The magnetization curve of a spin-½ Heisenberg strip with five sites, one triangle and two squares per cell

Each cell n ∈ ℤ has spins aₙ, bₙ, cₙ, dₙ and fₙ of length ½ (ħ = 1), and

H = H₀ − h Sᶻ_total, with H₀ = Σₙ [aₙ·bₙ − aₙ·cₙ + aₙ·dₙ − bₙ·cₙ + bₙ·fₙ + cₙ·aₙ₊₁ + dₙ·fₙ + fₙ·aₙ₊₁].

Bound M, the ground state's Sᶻ per cell, for h ≥ 0.

Bounds on energies, M and h are rounded outwards (lower ones down, upper ones up). Widths come from the printed bounds.

Let e(h) be the ground-state energy per cell. At h = 0.75, the translates of

K = a₁·b₁ − a₁·c₁ + a₁·d₁ − b₁·c₁ + b₁·f₁ + c₁·a₂ + d₁·f₁ + f₁·a₂ − 0.35 aᶻ₁ − 0.4 aᶻ₂ − 0.75 bᶻ₁ − 0.75 cᶻ₁ − 0.75 dᶻ₁ − 0.75 fᶻ₁

add up to H. The lowest sectors of K begin at −1.590 for total Sᶻ = −1 (15 states), −2.882 for 0 (20), −3.026 for 1 (15) and −2.384 for 2 (6). So e(0.75) ≥ −3.026.

Below, L ≤ e comes in the same way from clusters of up to eleven spins, with optimized weights. These are separate certificates, which are not printed, and L(0.75) = −2.806 improves on the bound from K. A matrix-product state with ⟨H₀⟩ ≤ ε and magnetization m (both rounded safely) gives e ≤ U = ε − hm, rounded up. Reversing all spins shows that M ≥ 0 for h > 0. A ground state at h is a trial state at h′, so (h′ − h)M ≤ U(h) − L(h′), and the best h′ on each side gives the last column. A cluster certificate proves M = 2.5 for h > 2.645.

h | ε | m | U | L | proved M
0 | −2.3498 | 0 | −2.3498 | −2.384 | within ±0.55
0.25 | −2.3222 | 0.5 | −2.4472 | −2.49 | 0.25 to 0.70
0.5 | −2.3222 | 0.5 | −2.5722 | −2.621 | 0.37 to 0.94
0.75 | −2.0893 | 0.8778 | −2.7476 | −2.806 | 0.51 to 1.20
1 | −1.9054 | 1.09 | −2.9954 | −3.053 | 0.75 to 1.34
1.25 | −1.7219 | 1.2534 | −3.2886 | −3.347 | 0.96 to 1.48
1.5 | −1.375 | 1.5 | −3.625 | −3.665 | 1.14 to 1.58
1.75 | −1.375 | 1.5 | −4 | −4.026 | 1.34 to 1.66
2 | −1.235 | 1.5705 | −4.376 | −4.414 | 1.42 to 1.81
2.25 | −0.7084 | 1.8192 | −4.8016 | −4.827 | 1.55 to 2.05
2.5 | −0.0486 | 2.0961 | −5.2888 | −5.313 | 1.84 to 2.35
2.75 | 1 | 2.5 | −5.875 | −5.875 | 2.5

The trial states stay at m ≈ 1/2 (1/5 of saturation) from h = 0.25 to 0.5, but with U − L up to 0.0488 there, M is held only loosely. The trial state at h = 0.25 has, averaged over n, ⟨aᶻₙ⟩ = −0.070, ⟨bᶻₙ⟩ = 0.216, ⟨cᶻₙ⟩ = 0.309, ⟨dᶻₙ⟩ = 0.130, ⟨fᶻₙ⟩ = −0.086, ⟨aₙ·bₙ⟩ = −0.358, ⟨aₙ·cₙ⟩ = 0.072, ⟨aₙ·dₙ⟩ = −0.374, ⟨bₙ·cₙ⟩ = 0.037, ⟨bₙ·fₙ⟩ = −0.443, ⟨cₙ·aₙ₊₁⟩ = −0.397, ⟨dₙ·fₙ⟩ = −0.492 and ⟨fₙ·aₙ₊₁⟩ = −0.150.

The trial states stay at m ≈ 3/2 (3/5 of saturation) from h = 1.5 to 1.75, but with U − L up to 0.04 there, M is held only loosely. The trial state at h = 1.5 has, averaged over n, ⟨aᶻₙ⟩ = −0.008, ⟨bᶻₙ⟩ = 0.450, ⟨cᶻₙ⟩ = 0.464, ⟨dᶻₙ⟩ = 0.394, ⟨fᶻₙ⟩ = 0.201, ⟨aₙ·bₙ⟩ = −0.167, ⟨aₙ·cₙ⟩ = 0.071, ⟨aₙ·dₙ⟩ = −0.248, ⟨bₙ·cₙ⟩ = 0.179, ⟨bₙ·fₙ⟩ = −0.004, ⟨cₙ·aₙ₊₁⟩ = −0.139, ⟨dₙ·fₙ⟩ = −0.067 and ⟨fₙ·aₙ₊₁⟩ = −0.499.

At h = 0.5, the rows 0 and 0.75 give (−2.384 + 2.5722)/0.5 ≤ M ≤ (−2.5722 + 2.806)/0.25. That interval depends on the cluster (a run of sites in the order a₁, b₁, c₁, d₁, f₁, a₂, …) as follows.

best of up to three clusters of each length, by the sum of both L | L(0) | L(0.75) | M(0.5) | width, as a part of saturation | time
a₁…a₂ | −2.839 | −3.026 | 0 to 1.82 | 73% | 0.04 s
a₁…b₂ | −2.677 | −2.973 | 0 to 1.61 | 64% | 0.08 s
c₁…f₂ | −2.532 | −2.913 | 0.08 to 1.37 | 52% | 0.2 s
b₁…f₂ | −2.392 | −2.827 | 0.36 to 1.02 | 26% | 0.5 s
b₁…a₃ | −2.384 | −2.818 | 0.37 to 0.99 | 25% | 0.9 s
first table (up to 11 spins) | −2.384 | −2.806 | 0.37 to 0.94 | 23% | 2 s

The rounded table can't prove an exactly flat plateau, but it limits how wide one can be. A state of magnetization M has ⟨H₀⟩ ≥ L + hM for every row of the first table. To be a ground state it must lie at or below every trial energy, which is possible only between the fields listed here for chosen values of M.

M | ⟨H₀⟩ ≥ | lowest h | highest h
1/2 | −2.365 | 0 | (−2.0893 + 2.365)/(0.8778 − 0.5) ≤ 0.73
3/2 | −1.401 | (−1.401 + 1.7219)/(1.5 − 1.2534) ≥ 1.30 | (−0.7084 + 1.401)/(1.8192 − 1.5) ≤ 2.17